Sums of squares for the domain-wall-conserving Ising chain

Each site n ∈ ℤ has a spin ½, with Pauli matrices Xₙ, Yₙ, Zₙ, and

H = Σₙ [−Zₙ + XₙZₙ₊₁Xₙ₊₂ + 1.5 XₙXₙ₊₁ − 2 Xₙ].

Bound the ground-state energy per site, e, by writing H as a constant plus squares.

Bounds are rounded outwards (lower ones down, upper ones up), but values after ≈ are rounded to the nearest. Gaps come from the printed numbers, unless stated otherwise.

Term by term, e ≥ −5.5. Anticommuting terms do better: (−Z₁ + 1.5X₁X₂)² = 3.25 and (X₁Z₂X₃ − 2X₂)² = 5, so e ≥ −√3.25 − √5 ≥ −4.039.

A square A†A has a nonnegative mean, and a Pauli string's lies in [−1, 1]. Write ≃ for equality once summed over translates.
A = 9 − 3X₂ − 3X₃ − 5Z₃ + 6X₂X₃ + 5X₁Z₂X₃ has A†A = 185 − 90X₂ − 90X₃ − 90Z₃ − 30X₁Z₂ + 126X₂X₃ + 30X₂Z₃ + 90X₁Z₂X₃ ≃ 185 − 180X₁ − 90Z₁ + 126X₁X₂ + 90X₁Z₂X₃.
The summand of H is then ≃ (1/90) A†A − 37/18 + (1/10) X₁X₂, so e ≥ −37/18 − 1/10 = −97/45 ≈ −2.1556.

A better choice:
B = 1 + iX₁Y₂ − Y₁Y₂ + X₂Z₃X₄ has B†B = 4 − 2Z₁ − 2Y₁Y₂ + 2X₂Z₃X₄ − 2X₁Z₂Z₃X₄ ≃ 4 − 2Z₁ − 2Y₁Y₂ + 2X₁Z₂X₃ − 2X₁Z₂Z₃X₄.
C = 9 − 5X₂ − 4Z₂ − 5X₃ − 4iX₁Y₂ + 9X₂X₃ + 4iX₂Y₃ + 4X₂Z₃X₄ has C†C = 276 − 180X₂ − 72Z₂ − 180X₃ − 72Z₃ + 32X₁X₂ − 40X₁Z₂ + 212X₂X₃ + 40X₂Z₃ + 32Y₂Y₃ + 40Z₂X₃ + 32X₃X₄ − 40Z₃X₄ + 72X₁Z₂X₃ + 72X₂Z₃X₄ + 32X₁Z₂Z₃X₄ ≃ 276 − 360X₁ − 144Z₁ + 276X₁X₂ + 32Y₁Y₂ + 144X₁Z₂X₃ + 32X₁Z₂Z₃X₄.
The summand of H is then ≃ (4/45) B†B + (1/180) C†C − 17/9 − (1/45) Z₁ − (1/30) X₁X₂ + (1/45) X₁Z₂X₃, so e ≥ −17/9 − 1/45 − 1/30 − 1/45 = −59/30 ≈ −1.9667.

A better choice:
D = 11 − 6X₂ − 6X₃ − 5Z₃ + 11X₂X₃ + 5iY₂X₃ − 5iY₃X₄ + 5X₁Z₂X₃ has D†D = 414 − 264X₂ − 110Z₂ − 264X₃ − 110Z₃ + 50X₁X₂ − 60X₁Z₂ + 314X₂X₃ + 60X₂Z₃ + 50Y₂Y₃ + 60Z₂X₃ + 50X₃X₄ − 60Z₃X₄ + 110X₁Z₂X₃ + 110X₂Z₃X₄ + 50X₁Z₂Z₃X₄ ≃ 414 − 528X₁ − 220Z₁ + 414X₁X₂ + 50Y₁Y₂ + 220X₁Z₂X₃ + 50X₁Z₂Z₃X₄.
E = 2X₃ − 11X₂X₃ − iY₂X₃ + 11iY₃X₄ − 2iX₁Y₂X₃ + 10X₁Z₂X₃ + 10iY₁Z₂X₃ has E†E = 451 + 4X₁ − 200Z₁ − 84X₂ − 22Z₂ − 20X₁X₂ − 4X₁Z₂ − 220Y₁Y₂ + 40Z₁X₂ − 44Z₃X₄ + 242X₂Z₃X₄ − 220X₁Z₂Z₃X₄ ≃ 451 − 80X₁ − 222Z₁ − 20X₁X₂ − 4X₁Z₂ − 220Y₁Y₂ − 4Z₁X₂ + 242X₁Z₂X₃ − 220X₁Z₂Z₃X₄.
The summand of H is then ≃ 0.00366 D†D + 0.00082 E†E − 1.88506 − 0.00192 X₁ − 0.01276 Z₁ + 0.00116 X₁X₂ + 0.00328 X₁Z₂ − 0.0026 Y₁Y₂ + 0.00328 Z₁X₂ − 0.00364 X₁Z₂X₃ − 0.0026 X₁Z₂Z₃X₄, so e ≥ −1.9163, after subtracting the sizes of the leftover strings.

Matrix-product states of bond dimension χ give e ≤ −1.774 (χ = 2), −1.787 (χ = 4), −1.792 (χ = 8) and −1.793 (χ = 16 to 32). From its unrounded means, the best has ⟨D†D⟩ = 5.5 and ⟨E†E⟩ = 95. With their weights these contribute 0.020 + 0.078 = 0.098 to its excess of about 0.123 over −1.9163, and the leftover strings the rest. The best product state found has −1.618, which puts the correlation energy at about 0.175. Gaps to −1.793 below are fractions of that.

A semidefinite program finds the best squares built from all strings, of limited length, in a window of sites, with leftover terms of H bounded by their size:

most factors | most sites spanned | window | strings | e ≥ | gap | time
1 | 1 | 4 | 13 | −3.057 | 722% | 0.01 s
1 | 1 | 12 | 37 | −3.041 | 713% | 0.02 s
2 | 2 | 4 | 40 | −1.867 | 42% | 0.02 s
2 | 2 | 10 | 112 | −1.838 | 26% | 0.3 s
2 | 3 | 6 | 100 | −1.834 | 23% | 0.2 s
3 | 3 | 4 | 112 | −1.855 | 35% | 0.1 s
3 | 3 | 6 | 208 | −1.834 | 23% | 2 s
2 | 3 | 10 | 184 | −1.817 | 14% | 2 s

So −1.817 ≤ e ≤ −1.793. The lower bound comes from the row (2, 3, 10), by a separate certificate that is not printed. The row (2, 3, 6) falls from −1.834 to −1.835 when the squares may not use Xₙ anywhere. Dropping ZₙYₙ₊₁, YₙZₙ₊₁, ZₙZₙ₊₁, YₙYₙ₊₁, ZₙXₙ₊₁, XₙZₙ₊₁ or XₙXₙ₊₁ alone widens its unrounded gap by under 2%. Other strings, which it uses no more than these, were not tested.

uncertified mean | best row's optimum | trial state
Zₙ | 0.476 | 0.447
XₙZₙ₊₁Xₙ₊₂ | −0.455 | −0.454
XₙXₙ₊₁ | −0.384 | −0.387
Xₙ | 0.154 | 0.156
XₙZₙ₊₁ | 0.005 | −0.002
YₙYₙ₊₁ | 0.371 | 0.320
ZₙXₙ₊₁ | 0.005 | −0.002
XₙZₙ₊₁Zₙ₊₂Xₙ₊₃ | 0.345 | 0.325